Quantum bond vibrations in a C₁₂H₁₀ skeleton with one six-membered ring and one seven-membered ring

In a Su–Schrieffer–Heeger model without Coulomb terms, 12 π electrons in all, each of spin ½, move on 12 carbon atoms, bonded along 1–2–3–4–5–6–7–8–9–10–11–12–2, 3–9. The one-electron matrix h has −t on each of the 13 bonds, and each t is the coordinate of its own untruncated oscillator, with the potential (t − 1)²/κ and the quantum ω. In units of an unstrained bond's hopping, κ = 0.4 and ω = 0.2. Enclose the ground energy E, counted from the free oscillators' zero-point energy.

Bounds are rounded outwards (lower ones down, upper ones up), and both terms of a bond's energy are rounded so as to lower it. The tables' gaps come from the printed numbers.

At t = 1, det(x + h) = (x − 1)(x¹¹ + x¹⁰ − 12x⁹ − 12x⁸ + 49x⁷ + 49x⁶ − 80x⁵ − 82x⁴ + 40x³ + 48x² + 7x − 1). The occupied Hückel levels are −2.340, −1.740, −1.487, −1.162, −1.000, −0.087, which give −15.632. A Lewis structure that doubles 1–2, 3–4, 5–6, 7–8, 9–10, 11–12, at t = 1.4, gives E ≤ −6·2.4 = −14.4.

At any geometry the electrons' energy is at least −tr|X|, with X = h − μ, and tr|X| ≤ tr(A + XA⁻¹X)/2 for every matrix A > 0. That is quadratic in the t's, so H lies above a set of softened harmonic oscillators. For μ = 0 and a diagonal A, each atom adds −A/2. A bond gains −ct², with c the mean of 1/A on its two atoms, and its ground energy is −c/(1 − κc) + (ω/2)(√(1 − κc) − 1).
A = 1.9, as in McClelland's bound, gives E ≥ −12·0.95 − 13(0.6667 + 0.0112) = −20.2127. Better, take A = 1.3 on the one atom with one bond, 1.8 on the eight atoms with two bonds and 2.2 on the three atoms with three bonds:
one bond of type 1–3: c = 175/286, 1 − κc = 108/143, energy −0.8102 − 0.0131
six bonds of type 2–2: c = 5/9, 1 − κc = 7/9, energy −0.7143 − 0.0119
four bonds of type 2–3: c = 50/99, 1 − κc = 79/99, energy −0.633 − 0.0107
two bonds of type 3–3: c = 5/11, 1 − κc = 9/11, energy −0.5556 − 0.0096
So E ≥ −(1·1.3 + 8·1.8 + 3·2.2)/2 − 1·0.8233 − 6·0.7262 − 4·0.6437 − 2·0.5652 = −20.0357.

From above, relaxing the bonds to t = 1 + κp, with p the bond order, moves the levels to −2.87, −2.18, −1.85, −1.45, −1.27, −0.15, at an elastic cost of 1.958. From the unrounded levels, that determinant gives E ≤ −17.573, and mixing in states with one phonon and one electron–hole pair gives E ≤ −17.629 (30 ms). The unrounded levels' HOMO–LUMO gap goes from 0.446 to 0.634. The tables give upper minus lower bound relative to the upper bound's gain over Hückel, here 1.997. The choice A = |X|, with μ at the Fermi level, makes the inequality exact at one geometry. At the relaxed one its diagonal is 1.04, 2.01, 1.85, 1.55, 1.62, 1.57, 1.63, 1.53, 1.93, 1.56, 1.68, 1.55. The first two rows are worked above, and each later bound is a separate certificate with a full matrix A.
A | E ≥ | gap
a number | −20.2127 | 129%
by number of bonds | −20.0357 | 121%
|X| with every t ≈ 1.24 | −17.969 | 17%
|X| at the relaxed geometry | −17.878 | 12%
optimized (20 ms) | −17.856 | 11%

At the relaxed geometry the comparison potential touches the true one and is convex, so for classical nuclei that geometry is the global minimum (to 10⁻⁶ in energy). The optimized A leaves frequencies of 0.65, 0.68, 0.71, 0.73, 0.76, 0.77, 0.80, 0.84, 0.86, 0.87, 0.88, 0.89, 0.90 times ω. Against the determinant it loses 0.283, 5.5% of that in the potential's minimum and 94.5% in zero-point energy, while the phonon admixture gains 0.056. Uncertified:
bonds | Hückel p | relaxed t | mean t in the lower bound
1–2 | 0.73 | 1.31 | 1.30
2–3 | 0.43 | 1.16 | 1.16
2–12 | 0.50 | 1.18 | 1.19
3–4 | 0.64 | 1.27 | 1.25
3–9 | 0.48 | 1.18 | 1.19
4–5 | 0.60 | 1.23 | 1.24
5–6 | 0.69 | 1.29 | 1.27
6–7 | 0.58 | 1.22 | 1.22
7–8, 11–12 | 0.72 | 1.30 | 1.29
8–9 | 0.51 | 1.19 | 1.19
9–10 | 0.62 | 1.26 | 1.25
10–11 | 0.61 | 1.23 | 1.24

one change | range of relaxed t | E ≥, relaxed A | E ≥, optimized A | E ≤ | gap
ω = 0.03 | as above | −17.619 | −17.618 | −17.582 | 1.8%
ω = 0.3 | as above | −18.030 | −17.987 | −17.653 | 17%
ω = 0.5 | as above | −18.334 | −18.234 | −17.695 | 26%
ω = 1 | as above | −19.093 | −18.793 | −17.778 | 47%
κ = 0.1 | 1.04 to 1.07 | −16.198 | −16.196 | −16.131 | 13%
κ = 0.2 | 1.08 to 1.15 | −16.761 | −16.754 | −16.630 | 12%
κ = 0.3 | 1.12 to 1.23 | −17.320 | −17.307 | −17.129 | 12%
κ = 1.2 | 1.39 to 2.04 | unstable | −22.218 | −21.705 | 8.4%
κ = 1.5 | 1.45 to 2.34 | unstable | −23.863 | −23.290 | 7.5%